The 4fπ level of SiF²²⁺ at R = 0.8 bohr

An electron in ℝ³ has H = −½Δ − 14/r_A − 9/r_B in atomic units, with A and B fixed 0.8 apart. In ξ = (r_A+r_B)/0.8 and η = (r_B−r_A)/0.8, 4fπ has axial angular momentum m = 1, no node in ξ and 2 nodes in η. We enclose the 4fπ eigenvalue E.

Bounds are rounded outwards (lower ones down, upper ones up). Gaps and percentages come from the printed numbers, unless stated otherwise.

At R = 0 the level is the 4f state of charge 23, at −529/32. 2pπ, 3dπ and 4fπ never cross, so at large R they end at −49/2 (n = 2 on A), −98/9 (n = 3 on A) and −81/8 (n = 2 on B), 4fπ with parabolic numbers n₁ = 0, n₂ = 0.

With E = −(25/8)p², 2r_Ar_B(H−E) splits into
X = −∂(ξ²−1)∂ + 1/(ξ²−1) + p²(ξ²−1) − 18.4ξ on ξ > 1 and Y = −∂(1−η²)∂ + 1/(1−η²) + p²(1−η²) − 4η on |η| < 1.
Let α be X's lowest eigenvalue, and β Y's third. Both grow with p, and they cancel at the p of 4fπ. So any p and λ with α ≥ λ ≥ −β prove E ≥ −(25/8)p², and the reverse inequalities prove the reverse.

For a lower bound take p = 2.45 and λ = −15.35, and put ν = 18.4/2p = 184/49 and x = 4.9(ξ−1). Expand in Laguerre functions, f = √x e^(−x/2) Σ cₖLₖ⁽¹⁾(x), whose squared norms go as the binomials C(k+1,1). X is the diagonal 9.8(k+1) − ν(ν−1) − 18.4, plus D†D with D = x d/dx + x/2 − 135/49, minus 2.45/(x+9.8). D†D is a sum of squares that link neighbouring k. The last term is −1/4 plus more squares, since f²x/(x+9.8) is the minimum of (f−d)² + xd²/9.8 over a second series d with coefficients dₖ. Dropping the squares that reach k ≥ 2 can only lower X + 15.35. It leaves a diagonal tail ≥ 15.7 and this form, exact in the proof and rounded here:
−3.846c₀² + 11.91c₁² + (2.255c₀ + 2c₁)² + 0.25(c₀ − d₀)² + 0.5(c₁ − d₁)² + 0.05102(d₀ − d₁)².
Gaussian elimination, here and below on the exact form, gives the pivots 0.301 (d₀), 1.28 (c₀), 0.541 (d₁), 0.316 (c₁). Each negative one counts an eigenvalue under λ, and with no negative pivot, α ≥ −15.35.

On series Σ (2l+1)uₗPₗ⁽¹⁾(η) of associated Legendre functions, Y − 15.35 has the form Σ C(l+1,2)[(2l+1)(l²+l−19.35)uₗ² + 4(l+2)(uₗ−uₗ₊₁)² + 6.0025(l+2)(l+3)(uₗ−uₗ₊₂)²/(2l+3)]. Dropping the squares that reach l ≥ 7 leaves a tail ≥ 36.65 and this symmetric 6×6 band matrix:
l | diagonal | to l+1 | to l+2 | pivot
1 | −25.64 | −12 | −14.41 | −25.6
2 | −88.8 | −48 | −51.45 | −83.2
3 | −6.244 | −120 | −120.1 | 22.3
4 | 699.1 | −240 | −229.2 | 331
5 | 2537 | −420 | – | 199
6 | 6833 | – | – | 2248
With 2 negative pivots, β ≥ 15.35 and E ≥ −(25/8)(2.45)² ≥ −18.76.

For an upper bound keep every square, but set the coefficients with k ≥ 2 or l ≥ 7 to zero, which can only raise α and β. At p = 2.42, λ = −15.4 and ν = 460/121, X + 15.4 gives
−4.221c₀² + 10.92c₁² + (2.302c₀ + 2c₁)² + 2(1.302c₁)² + 0.25(c₀ − d₀)² + 0.5(c₁ − d₁)² + 0.05165(d₀ − d₁)² + 0.1550d₁²,
which is about −0.90 at (d₀, c₀, d₁, c₁) = (6, 8, −1, −2), so α < −15.4. Y − 15.4 gives Σ C(l+1,2)[(2l+1)(l²+l−19.4)uₗ² + 4(l+2)(uₗ−uₗ₊₁)² + 5.8564(l+2)(l+3)(uₗ−uₗ₊₂)²/(2l+3)]:
l | diagonal | to l+1 | to l+2 | pivot
1 | −26.14 | −12 | −14.06 | −26.1
2 | −90.80 | −48 | −50.20 | −85.3
3 | −11.62 | −120 | −117.1 | 16.2
4 | 687.8 | −240 | −223.6 | 153
5 | 2905 | −420 | – | −3615
6 | 8076 | – | – | 8627
With 3 negative pivots, β < 15.4 and E < −18.30.

Keeping N Laguerre and L Legendre terms, and tuning p, gives these bounds on E. The spreads are the distances between the two bounds on α, and on β, at the true p.
N | L | α spread | β spread | lower | upper | gap/(−E) | time
0 | 0 | – | – | −41.3 | none | – | 7 ms
2 | 4 | 0.2 | 2 | −22.3 | −18.2 | 22% | 9 ms
2 | 6 | 0.2 | 0.03 | −18.73 | −18.44 | 1.6% | 10 ms
3 | 8 | 0.0002 | 4×10⁻⁵ | −18.50769 | −18.50739 | 0.0016% | 20 ms
4 | 10 | 8×10⁻⁷ | 2×10⁻⁸ | −18.5074720 | −18.5074708 | 6.5×10⁻⁶% | 10 ms
The first row, with no squares, solves 4p + 9.2/p − 84.64/p² = 10.65. With long cuts but one whole group of squares omitted, the bound is −25.0 without p²(1−η²) (35% too low), −24.5 without 4(1−η) (32% too low), −22.7 without D†D (23% too low) and −18.580 without the differences of the dₖ (0.39% too low).

Uncertified, the eigenfunctions of X and Y for 4fπ have ⟨ξ⟩ = 1.661, ⟨ξ²⟩ = 2.944, ⟨η⟩ = −0.060 and ⟨η²⟩ = 0.450. So ⟨1/r_A⟩ = (5/2)(1.661 − 0.060)/(2.944 − 0.450) = 1.60, ⟨1/r_B⟩ = (5/2)(1.661 + 0.060)/(2.944 − 0.450) = 1.73. Their unrounded values give ⟨−½Δ⟩ = 19.5 and, by the virial theorem, dE/dR = −1.3.

Stretching SiF²²⁺ in 4fπ, cuts that reach a gap of 0.01% before rounding give:
R | p | N | L | E
0.4 | 1.2 | 4 | 6 | [−17.312, −17.310]
0.8 | 2.4 | 3 | 7 | [−18.509, −18.507]
1.2 | 3.6 | 3 | 9 | [−18.255, −18.254]
2 | 5.7 | 3 | 10 | [−16.089, −16.086]
3 | 8.0 | 3 | 12 | [−14.216, −14.213]
6 | 15 | 3 | 15 | [−12.456, −12.455]
At R = 0.8 the level is below both its limits, so neither −529/32 nor −81/8 bounds it from below.